The order of the low levels of HeH₄⁴⁺ (centred square, R = 1 bohr)

Two electrons move in the continuum around fixed nuclei: H(1), H(2), H(3) and H(4) go round a square, at a distance R from He at its centre, where R = 1. In atomic units Ĥ = h₁ + h₂ + 1/r₁₂, with h = −∇²/2 − 2/r_He − 1/r_H(1) − 1/r_H(2) − 1/r_H(3) − 1/r_H(4). Energies omit the nuclear repulsion, 4·2/1 + 4·1/1.4142 + 2·1/2 ≈ 11.828. The point group is D4h, with He at (0, 0, 0) and H(1) at (1.00, 0, 0) and the others placed by symmetry. Levels are numbered 1¹A₁g, 2¹A₁g, … in each sector. How much of their order can be proved?

Bounds are rounded outwards (lower ones down, upper ones up). Gaps come from the printed numbers.

The states of h below −0.83 are counted by the eigenvalues above 1 of its Birman–Schwinger kernel. Expanding that in 1925 Sturmians, with a bound on the rest, shows that eigenvalue number 31 is at most 0.954, so there are only 30: 6×a₁g + 5×eu + 4×a₂u + 2×b₁g + 2×b₂g + 2×eg + b₂u + b₁u. Gaussian orbitals |i⟩ approximate those, and b₁g + 2×eu + b₂g + 3×a₁g + eg + 2×a₂u more allow for correlation. Bounds on their residuals prove h ≥ Σ eᵢ|i⟩⟨i| − 0.83(1 − P), where P projects on all 43. These are the main ones used below, with their radius about the centre of charge, their mean inverse distance from each kind of centre (which shows where they sit) and their e:

orbital | √⟨r²⟩ | ⟨1/r_He⟩ | ⟨1/r_H(1)⟩ | e
1a₁g | 0.743 | 2.17 | 1.00 | −5.900
1eu | 1.27 | 0.98 | 0.93 | −3.573
1a₂u | 1.40 | 0.92 | 0.70 | −2.924
2a₁g | 1.70 | 1.10 | 0.70 | −2.728
1b₁g | 1.7 | 0.71 | 0.82 | −2.316
1b₂g | 2.0 | 0.61 | 0.60 | −1.953
3a₁g | 2.1 | 0.58 | 0.54 | −1.821
1eg | 2.1 | 0.57 | 0.54 | −1.812
2eu | 2.7 | 0.51 | 0.47 | −1.679
2a₂u | 2.9 | 0.49 | 0.41 | −1.516
4a₁g | 3.3 | 0.53 | 0.40 | −1.429

Without repulsion a configuration has its bare energy, the sum of its e. A state with an electron outside P is only known to lie above −5.900 − 0.83 = −6.730, a ceiling on every bound from these orbitals. Bazley's projection restores part of the repulsion: by Cauchy–Schwarz, 1/r₁₂ is at least the operator that is (Q r₁₂ Q)⁻¹ on a set Q of configurations and 0 elsewhere, so that replacement lowers every level. Here Q holds all 1849 products, and the true Ĥ in the same space gives upper bounds (46 s). Each gap is relative to the level's distance below the one-electron ion at −5.898.

level | leading configuration (uncertified) | its bare energy | lower | upper | gap
1¹A₁g | (1a₁g)² 97% | −5.900 − 5.900 = −11.800 | −10.572 | −10.505 | 1.5%
1³Eu | 1a₁g 1eu 99% | −5.900 − 3.573 = −9.473 | −8.735 | −8.724 | 0.39%
1¹Eu | 1a₁g 1eu 96% | −5.900 − 3.573 = −9.473 | −8.537 | −8.492 | 1.7%
1³A₂u | 1a₁g 1a₂u 98% | −5.900 − 2.924 = −8.824 | −8.119 | −8.106 | 0.59%
1³A₁g | 1a₁g 2a₁g 98% | −5.900 − 2.728 = −8.628 | −8.000 | −7.990 | 0.48%
1¹A₂u | 1a₁g 1a₂u 95% | −5.900 − 2.924 = −8.824 | −8.000 | −7.968 | 1.5%
2¹A₁g | 1a₁g 2a₁g 90% | −5.900 − 2.728 = −8.628 | −7.841 | −7.794 | 2.5%
1³B₁g | 1a₁g 1b₁g 97% | −5.900 − 2.316 = −8.216 | −7.587 | −7.570 | 1.0%
1¹B₁g | 1a₁g 1b₁g 95% | −5.900 − 2.316 = −8.216 | −7.573 | −7.550 | 1.4%
1³B₂g | 1a₁g 1b₂g 96% | −5.900 − 1.953 = −7.853 | −7.313 | −7.300 | 0.93%
1¹B₂g | 1a₁g 1b₂g 94% | −5.900 − 1.953 = −7.853 | −7.310 | −7.294 | 1.1%
2³A₁g | 1a₁g 3a₁g 95% | −5.900 − 1.821 = −7.721 | −7.211 | −7.197 | 1.1%
1³Eg | 1a₁g 1eg 96% | −5.900 − 1.812 = −7.712 | −7.206 | −7.191 | 1.2%
3¹A₁g | 1a₁g 3a₁g 94% | −5.900 − 1.821 = −7.721 | −7.205 | −7.188 | 1.3%
1¹Eg | 1a₁g 1eg 95% | −5.900 − 1.812 = −7.712 | −7.202 | −7.184 | 1.4%
2³Eu | 1a₁g 2eu 95% | −5.900 − 1.679 = −7.579 | −7.156 | −7.144 | 0.96%
2¹Eu | 1a₁g 2eu 91% | −5.900 − 1.679 = −7.579 | −7.123 | −7.100 | 1.9%
2³A₂u | 1a₁g 2a₂u 93% | −5.900 − 1.516 = −7.416 | −7.012 | −7.002 | 0.91%
2¹A₂u | 1a₁g 2a₂u 86% | −5.900 − 1.516 = −7.416 | −6.981 | −6.960 | 2.0%
3³A₁g | 1a₁g 4a₁g 92% | −5.900 − 1.429 = −7.329 | −6.960 | −6.950 | 0.95%
4¹A₁g | 1a₁g 4a₁g 81% | −5.900 − 1.429 = −7.329 | −6.921 | −6.894 | 2.7%

The same calculation puts every other level at −6.773 or above, so exactly 8·1 + 3·2 + 7·3 + 3·6 = 53 states lie lower, counting each level's spin and spatial degeneracy. The proved order is 1¹A₁g < 1³Eu < 1¹Eu < 1³A₂u < {1³A₁g, 1¹A₂u} < 2¹A₁g < {1³B₁g, 1¹B₁g} < {1³B₂g, 1¹B₂g} < {2³A₁g, 1³Eg, 3¹A₁g, 1¹Eg} < 2³Eu < 2¹Eu < 2³A₂u < {2¹A₂u, 3³A₁g} < 4¹A₁g, with overlapping enclosures in braces.

Separate Temple–Lehmann bounds with correlated Gaussians narrow 1¹A₁g to [−10.5106268, −10.5106164], 1³Eu to [−8.725235, −8.725094] and 1¹Eu to [−8.497055, −8.496840].

Where one configuration makes up at least half of both a triplet and a singlet of the same symmetry, the best of these enclosures test Hund's rule. The means are those of the pure configuration in each spin:

configuration | levels | ⟨r₁₂⟩ | ⟨1/r₁₂⟩ | singlet − triplet | lower level
1a₁g 1eu | 1³Eu, 1¹Eu | 1.50, 1.22 | 0.773, 1.06 | [0.228039, 0.228395] | triplet
1a₁g 1a₂u | 1³A₂u, 1¹A₂u | 1.56, 1.37 | 0.747, 0.944 | [0.106, 0.151] | triplet
1a₁g 2a₁g | 1³A₁g, 2¹A₁g | 1.74, 1.67 | 0.665, 0.923 | [0.149, 0.206] | triplet
1a₁g 1b₁g | 1³B₁g, 1¹B₁g | 1.73, 1.70 | 0.673, 0.738 | [−0.003, 0.037] | undecided
1a₁g 1b₂g | 1³B₂g, 1¹B₂g | 2.00, 1.99 | 0.584, 0.617 | [−0.010, 0.019] | undecided
1a₁g 3a₁g | 2³A₁g, 3¹A₁g | 2.11, 2.10 | 0.554, 0.578 | [−0.008, 0.023] | undecided
1a₁g 1eg | 1³Eg, 1¹Eg | 2.11, 2.10 | 0.551, 0.574 | [−0.011, 0.022] | undecided
1a₁g 2eu | 2³Eu, 2¹Eu | 2.65, 2.63 | 0.455, 0.512 | [0.021, 0.056] | triplet
1a₁g 2a₂u | 2³A₂u, 2¹A₂u | 2.85, 2.82 | 0.436, 0.490 | [0.021, 0.052] | triplet
1a₁g 4a₁g | 3³A₁g, 4¹A₁g | 3.16, 3.15 | 0.396, 0.463 | [0.029, 0.066] | triplet